Quantum Max Cut on a tree with 9 vertices

On 9 qubits, hᵢⱼ = (1 − SWAPᵢⱼ)/2 projects on a singlet. Bound the top eigenvalue λ of Σ hᵢⱼ over the 8 edges 1–2, 2–3, 2–4, 2–8, 5–6, 6–7, 7–8, 8–9.

Bounds are rounded outwards (lower ones down, upper ones up). Percentages come from the printed bounds, and the share of λ that the matching achieves is rounded down.

Any state's score bounds λ from below. A maximum cut, {1,3,4,6,8} | {2,5,7,9}, takes every edge, and scores 8/2 as a product state. Singlets on the matching 2–4, 6–7, 8–9 leave 1/4 on the other edges, and score 3 + 5/4 = 4.25.

From above, a star of d edges has Σh ≤ (d+1)/2, so the positive parts of 2⟨h⟩ − 1 form a fractional matching. Its dual, yᵢ + yⱼ ≥ 1 with y = 1 on {2,6,8} (0 elsewhere), gives λ ≤ (8 + 3)/2 = 5.5.

Squares of Hermitian operators are nonnegative, and expand by h² = h and {hᵢⱼ, hᵢₖ} = (hᵢⱼ + hᵢₖ − hⱼₖ)/2.
  (9 − 4(h₁₂ + h₂₃ + h₂₄) − 2h₂₈)² = 81 − 36(h₁₂ + h₂₃ + h₂₄) − 20h₂₈ − 8(h₁₃ + h₁₄ + h₃₄) − 4(h₁₈ + h₃₈ + h₄₈), weight 9
  (3 − 2(h₅₆ + h₆₇))² = 9 − 6(h₅₆ + h₆₇) − 2h₅₇, weight 54
  (5 − h₂₈ − 3(h₇₈ + h₈₉))² = 25 − 6h₂₈ − 15(h₇₈ + h₈₉) − 1.5(h₂₇ + h₂₉) − 4.5h₇₉, weight 16
  (7 − 2h₂₈ − 4(h₇₈ + h₈₉))² = 49 − 16h₂₈ − 28(h₇₈ + h₈₉) − 4(h₂₇ + h₂₉) − 8h₇₉, weight 3
The weighted sum is ≥ 0, with constant 9×81 + 54×9 + 16×25 + 3×49 = 1762. Dropping non-edges, each coefficient of −h should reach 324:
  1–2, 2–3, 2–4: 9×36 = 324
  2–8: 9×20 + 16×6 + 3×16 = 324
  5–6: 54×6 = 324
  6–7: 54×6 = 324
  7–8: 16×15 + 3×28 = 324
  8–9: 16×15 + 3×28 = 324
So λ ≤ 1762/324 < 5.4383.

Diagonalization certifies 5.33022 ≤ λ ≤ 5.33023. Measured from the lower end, the stars are 3.2% off and these squares 2.0%. At level k of a hierarchy, a semidefinite program finds the best sum of squares of degree-k polynomials in Paulis or swaps:
  Pauli level 1 (22 moments): λ ≤ 8.0001, 50% off
  swap level 1 (163 moments): λ ≤ 5.3384, 0.15% off
  Pauli level 2 (163 moments): λ ≤ 5.3332, 0.056% off
  swap level 1 plus products of two edges (222 moments, 0.1 s): λ ≤ 5.33023, <0.001% off

Uncertified ⟨h⟩ at swap level 1 (in brackets, the top eigenstate), for one edge of each symmetry class: 0.65 (0.65) on 1–2, 0.49 (0.48) on 2–8, 0.84 (0.85) on 5–6, 0.63 (0.62) on 6–7, 0.64 (0.64) on 7–8, 0.79 (0.78) on 8–9.

Total spin 9/2 scores 0. For each lower total spin S, the top eigenvalue, and its bound from swap level 1 with ⟨hS²⟩ = S(S+1)⟨h⟩ imposed:
  S = 7/2, irrep [8,1], dimension 9 − 1 = 8: 2.642; bound 2.643
  S = 5/2, irrep [7,2], dimension 36 − 9 = 27: 4.290; bound 4.340
  S = 3/2, irrep [6,3], dimension 84 − 36 = 48: 5.226; bound 5.249
  S = 1/2, irrep [5,4], dimension 126 − 84 = 42: 5.330; bound 5.338
Only S = 1/2 has a bound reaching λ.

By the printed squares alone, the matching achieves 4.25/5.4383 ≥ 78.1% of λ.